Barta's rule for the spin-1/2 XXZ model on an octahedron

The bonds ⟨ij⟩ are 1–2, 1–3, 1–4, 1–5, 2–3, 2–4, 2–6, 3–5, 3–6, 4–5, 4–6, 5–6. H = Σ J [SᵢˣSⱼˣ + SᵢʸSⱼʸ + Δ SᵢᶻSⱼᶻ], in the sector whose total Sᶻ is N below its maximum. Does Barta's rule, that E₀ ≥ min Hψ/ψ for positive ψ, apply to the lowest level E₀ of the sector named? Enclose that level.
  (a) N = 2; J = 4; Δ = 1; even under the site swap (1 2)(3 4)(5 6), even under the site swap (1 5)(2 6)(3 4) and even under the site swap (1 6)(2 5)(3 4)
  (b) N = 2; J = 4; Δ = −2; even under the site swap (1 2)(3 4)(5 6), even under the site swap (1 5)(2 6)(3 4) and even under the site swap (1 6)(2 5)(3 4)
  (c) N = 2; J = 4; Δ = 4; even under the site swap (1 2)(3 4)(5 6), even under the site swap (1 5)(2 6)(3 4) and even under the site swap (1 6)(2 5)(3 4)
  (d) N = 2; J = 4; Δ = 3; even under the site swap (1 2)(3 4)(5 6), even under the site swap (1 5)(2 6)(3 4) and even under the site swap (1 6)(2 5)(3 4)

Bounds are rounded outwards (lower ones down, upper ones up). Percentages come from the rounded numbers as printed.

(a) The amplitudes (with their weights) are ψ₁ on ↓↓↑↑↑↑ (2), ψ₂ on ↓↑↓↑↑↑ (8), ψ₃ on ↓↑↑↑↓↑ (2), ψ₄ on ↓↑↑↑↑↓ (2), ψ₅ on ↑↑↓↓↑↑ (1). The weight w counts the configurations that share an amplitude, up to a sign. H is symmetric for the squared norm Σ wψ², and ⟨H⟩ = Σ wψ(Hψ)/Σ wψ². Now
  (Hψ)₁ = 8ψ₂ + 4ψ₄
  (Hψ)₂ = 2ψ₁ + 4ψ₂ + 2ψ₃ + 2ψ₄ + 2ψ₅
  (Hψ)₃ = 8ψ₂ + 4ψ₄
  (Hψ)₄ = 4ψ₁ + 8ψ₂ + 4ψ₃ − 4ψ₄
  (Hψ)₅ = 16ψ₂ − 4ψ₅
The rule needs every off-diagonal element of H to be negative or zero. Around ψ₂ → ψ₁ → ψ₄ → ψ₂ the elements are 2, 4, 8. An odd number are positive, and changing the signs of amplitudes keeps the elements' product. So they cannot all be made negative, and the rule does not apply.

For an upper bound, ψ = (0, −1, 0, 2, 4) has Hψ = (0, 8, 0, −16, −32) and ⟨H⟩ = (−64 − 64 − 128)/(8 + 8 + 16) = −8. Yet (1, 1, 1, 1, 1) goes to (12, 12, 12, 12, 12), from which the rule would give the false E₀ ≥ 12.

Making every off-diagonal element negative can only lower E₀, as replacing ψ by |ψ| shows, and then the rule holds. That matrix maps (3, 2, 3, 5, 4) to (−36, −22, −36, −60, −48), so E₀ ≥ −12. Completing squares keeps the signs:
  ⟨ψ|H + 8|ψ⟩ = 4(4ψ₂ + ψ₅)² + 4(2ψ₁ + 2ψ₂ + ψ₄)² + 4(2ψ₂ + 2ψ₃ + ψ₄)² ≥ 0,
so E₀ ≥ −8. The bounds meet, so E₀ = −8.

(b) Now
  (Hψ)₁ = 8ψ₂ + 4ψ₄
  (Hψ)₂ = 2ψ₁ + 4ψ₂ + 2ψ₃ + 2ψ₄ + 2ψ₅
  (Hψ)₃ = 8ψ₂ + 4ψ₄
  (Hψ)₄ = 4ψ₁ + 8ψ₂ + 4ψ₃ + 8ψ₄
  (Hψ)₅ = 16ψ₂ + 8ψ₅
Around ψ₂ → ψ₁ → ψ₄ → ψ₂ the elements are 2, 4, 8, so again the rule does not apply.

For an upper bound, ψ = (10, −5, 10, −3, 6) has Hψ = (−52, 26, −52, 16, −32) and ⟨H⟩ = (−1040 − 1040 − 1040 − 96 − 192)/(200 + 200 + 200 + 18 + 36) = −568/109 ≤ −5.2110. Yet (1, 1, 1, 2, 2) goes to (16, 16, 16, 32, 32), from which the rule would give the false E₀ ≥ 16.

With its off-diagonal elements made negative, H maps (5, 3, 5, 4, 3) to (−40, −22, −40, −32, −24), so E₀ ≥ −8. Better,
  ⟨ψ|H + 16/3|ψ⟩ = (8/15)(6ψ₂ + 5ψ₅)² + (2/3)(4ψ₁ + 6ψ₂ + 3ψ₄)² + (2/3)(6ψ₂ + 4ψ₃ + 3ψ₄)² + (4/33)(−6ψ₂ + 11ψ₄)² + (512/165)ψ₂² ≥ 0,
so E₀ ≥ −16/3.

Hence −5.3334 ≤ E₀ ≤ −5.2110, a gap of 2.3% of the trial energy's depth below the best unsymmetrized configuration (at 0). Numerically (uncertified) E₀ ≈ −5.2111, so the lower bound has over 99% of the slack.

(c) Now
  (Hψ)₁ = 8ψ₂ + 4ψ₄
  (Hψ)₂ = 2ψ₁ + 4ψ₂ + 2ψ₃ + 2ψ₄ + 2ψ₅
  (Hψ)₃ = 8ψ₂ + 4ψ₄
  (Hψ)₄ = 4ψ₁ + 8ψ₂ + 4ψ₃ − 16ψ₄
  (Hψ)₅ = 16ψ₂ − 16ψ₅
Around ψ₂ → ψ₁ → ψ₄ → ψ₂ the elements are 2, 4, 8, so again the rule does not apply.

For an upper bound, ψ = (−1, −1, −1, 7, 7) has Hψ = (20, 20, 20, −128, −128) and ⟨H⟩ = (−40 − 160 − 40 − 1792 − 896)/(2 + 8 + 2 + 98 + 49) = −976/53 ≤ −18.4150. Yet (2, 2, 2, 1, 1) goes to (20, 20, 20, 16, 16), from which the rule would give the false E₀ ≥ 10.

With its off-diagonal elements made negative, H maps (3, 2, 3, 10, 8) to (−56, −40, −56, −200, −160), so E₀ ≥ −20. Better,
  ⟨ψ|H + 37/2|ψ⟩ = (1/10)(32ψ₂ + 5ψ₅)² + (1/37)(37ψ₁ + 16ψ₂ + 8ψ₄)² + (1/37)(16ψ₂ + 37ψ₃ + 8ψ₄)² + (3/703)(112ψ₂ + 19ψ₄)² + (972/95)ψ₂² ≥ 0,
so E₀ ≥ −37/2.

Hence −18.5 ≤ E₀ ≤ −18.4150, a gap of 3.5% of the trial energy's depth below the best unsymmetrized configuration (at −16). Numerically E₀ ≈ −18.4222, so the lower bound has 92% of the slack.

(d) Now
  (Hψ)₁ = 8ψ₂ + 4ψ₄
  (Hψ)₂ = 2ψ₁ + 4ψ₂ + 2ψ₃ + 2ψ₄ + 2ψ₅
  (Hψ)₃ = 8ψ₂ + 4ψ₄
  (Hψ)₄ = 4ψ₁ + 8ψ₂ + 4ψ₃ − 12ψ₄
  (Hψ)₅ = 16ψ₂ − 12ψ₅
Around ψ₂ → ψ₁ → ψ₄ → ψ₂ the elements are 2, 4, 8, so again the rule does not apply.

For an upper bound, ψ = (−2, −2, −2, 11, 11) has Hψ = (28, 28, 28, −164, −164) and ⟨H⟩ = (−112 − 448 − 112 − 3608 − 1804)/(8 + 32 + 8 + 242 + 121) = −2028/137 ≤ −14.8029. Yet (3, 3, 3, 2, 2) goes to (32, 32, 32, 24, 24), from which the rule would give the false E₀ ≥ 32/3.

With its off-diagonal elements made negative, H maps (3, 2, 3, 8, 7) to (−48, −34, −48, −136, −116), so E₀ ≥ −17. Better,
  ⟨ψ|H + 15|ψ⟩ = (1/3)(16ψ₂ + 3ψ₅)² + (2/15)(15ψ₁ + 8ψ₂ + 4ψ₄)² + (2/15)(8ψ₂ + 15ψ₃ + 4ψ₄)² + (2/195)(56ψ₂ + 13ψ₄)² + (680/39)ψ₂² ≥ 0,
so E₀ ≥ −15.

Hence −15 ≤ E₀ ≤ −14.8029, a gap of 7.0% of the trial energy's depth below the best unsymmetrized configuration (at −12). Numerically E₀ ≈ −14.8062, so the lower bound has 98% of the slack.